Barta's bound for the Heisenberg model on a 12-site fragment of the body-centred cubic lattice

For 12 spins 1/2, H = Σ Sᵢ·Sⱼ over 16 bonds: 1–2, 1–3, 2–4, 2–5, 2–6, 3–5, 3–6, 3–8, 5–10, 7–10, 7–11, 8–10, 8–11, 9–11, 10–12, 11–12. Bound the lowest energy E with total Sᶻ = 2, and the step from E to the lowest energy with Sᶻ = 3.

Bounds are rounded outwards (lower ones down, upper ones up) unless marked “about”. Errors and the step's range come from the printed bounds.

Rotating the sublattice {2,3,10,11} by π about z (Marshall) makes every exchange element −1/2, so E ≥ min Hψ/ψ for any ψ > 0 on the 495 configurations with 4 spins down. By Lieb–Mattis the ground state has spin (8 − 4)/2 = 2, so E is its energy. If a counts antiparallel bonds, ψ = 1 has Hψ/ψ = 4 − a. As a is at most 16 and averages 16×2×4×8/(12×11) = 256/33, −12 ≤ E ≤ −3.757.

Take ψ = tᵃ with t = 1.31. Exchanging an antiparallel bond's spins adds −½t^(the change in a) to the diagonal energy. The worst configuration at each a:
a | configurations | down spins of the worst | Hψ/ψ
16 | 1 | {2,3,10,11} | −4 − ½(2t⁻³ + 8t⁻⁴ + 6t⁻⁵) ≥ −6.581
13 | 2 | {2,3,9,10} | −2.5 − ½(t³ + 2t⁻² + 3t⁻³ + 4t⁻⁴ + 3t⁻⁵) ≥ −5.942
12 | 10 | {2,3,7,11} | −2 − ½(t⁴ + 1 + 2t⁻¹ + 4t⁻³ + 4t⁻⁴) ≥ −6.305
11 | 22 | {2,3,8,11} | −1.5 − ½(t⁵ + 2 + 2t⁻¹ + 2t⁻² + 2t⁻³ + 2t⁻⁴) ≥ −6.560
10 | 28 | {2,5,8,11} | −1 − ½(4t + 4 + 2t⁻¹) ≥ −6.384
9 | 80 | {2,5,7,11} | −0.5 − ½(t³ + t² + 2t + 3 + 2t⁻¹) ≥ −6.056
8 | 130 | {2,5,9,10} | −½(t⁵ + t³ + t + 4 + t⁻¹) ≥ −6.090
7 | 120 | {2,5,7,10} | 0.5 − ½(t⁵ + t⁴ + t³ + t² + 2 + t⁻¹) ≥ −6.266
6 | 60 | {3,5,8,10} | 1 − ½(2t⁵ + 4t²) ≥ −6.291
5 | 30 | {1,3,6,8} | 1.5 − ½(t⁵ + 2t³ + 2t²) ≥ −4.394
4 | 10 | {1,2,4,9} | 2 − ½(t⁴ + 2t³ + t²) ≥ −2.579
3 | 2 | {1,2,4,6} | 2.5 − ½(t⁵ + 2t²) ≥ −1.146
So E ≥ −6.581. Raising t worsens the row a = 11, and lowering it a = 16. Numerically, those values of a hold 14% and 41% of the true state's weight.

For comparison, H is the sum of the stars of 4 bonds around {2,3,10,11}, with the minima −(4 + 2)/4, so E ≥ −4×1.5 = −6.

The eigenvector certifies −5.83245 ≤ E ≤ −5.83244. Barta's and Rayleigh's bounds, each optimized, with parameters counted after symmetry and errors relative to that upper end:
  tᵃ (1 parameter): −6.567 (13%) and −5.449 (6.6%)
  a factor per bond and site (10 parameters): −6.012 (3.1%) and −5.640 (3.3%)
  + pairs at distance 2 (19 parameters): −5.953 (2.1%) and −5.790 (0.73%)
  + all pairs (25 parameters): −5.912 (1.4%) and −5.815 (0.30%)
Rayleigh's best t is about 1.535, and at its unrounded value Barta's bound is about −12.2.

With 3 spins down, such functions give [−4.198, −4.1155]. So by them alone the step lies between −4.198 + 5.815 = 1.617 and −4.1155 + 5.912 = 1.7965. That sector's eigenvector certifies [−4.11902, −4.11901], and the two eigenvectors narrow the difference to [1.71342, 1.71344].